Onsager's bound for 12 line charges in a round harmonic trap

12 classical line charges (or point vortices) move in a plane, each of charge q = 1. A pair at distance r has the energy −qq′ ln r, and the trap gives each particle ρ²/2, where ρ is its distance from the centre. Enclose the lowest energy E₀.

Bounds are rounded outwards (lower ones down, upper ones up). Gaps come from the printed bounds.

Onsager's idea is to smear each charge over a disc of radius a. By Newton's theorem that can only lower the repulsions, and it adds the self-energy q²(1/8 − ½ ln a). The result is a charged fluid, whose energy is convex in its density, so it can't lie below the fluid's equilibrium.

The fluid. A layer that encloses the charge y balances at ρ² = y, and adds (y/2)(1 − ln y) per unit charge, whose integral is y²(3/8 − ¼ ln y). Here y runs from 0 to 12, so ρ runs from 0 to 3.4641 and the energy is −35.457.

Smearing also raises a particle's trap energy by (1/4)qa². The two costs are least at a² = q, when the disc has the fluid's density, and then total q²(3/8 − ½ ln a). So a = 1, and with the unrounded a each particle costs 0.375. Subtracting 4.500 gives E₀ ≥ −39.957.

The best of 300 numerical descents gives −39.957 ≤ E₀ ≤ −39.852. Its particles lie at these ρ:
fluid | crystal | 2a | median distance to the nearest particle
0.00–3.46 | 3 at 1.02, 9 at 2.54–2.69 | 2.00 | 1.75

Overlapping discs account for 9.1% of the gap (uncertified, from unrounded values): 18 pairs within 2.00, the closest at 1.75. The rest is the smeared crystal's energy above the fluid's. Relative to Σq² = 12, the gap is 0.88%. Other shapes, each at its best size, do no better:
smearing | lower bound | gap
hollow rings | −40.537 | 5.7%
Gaussian clouds | −40.189 | 2.8%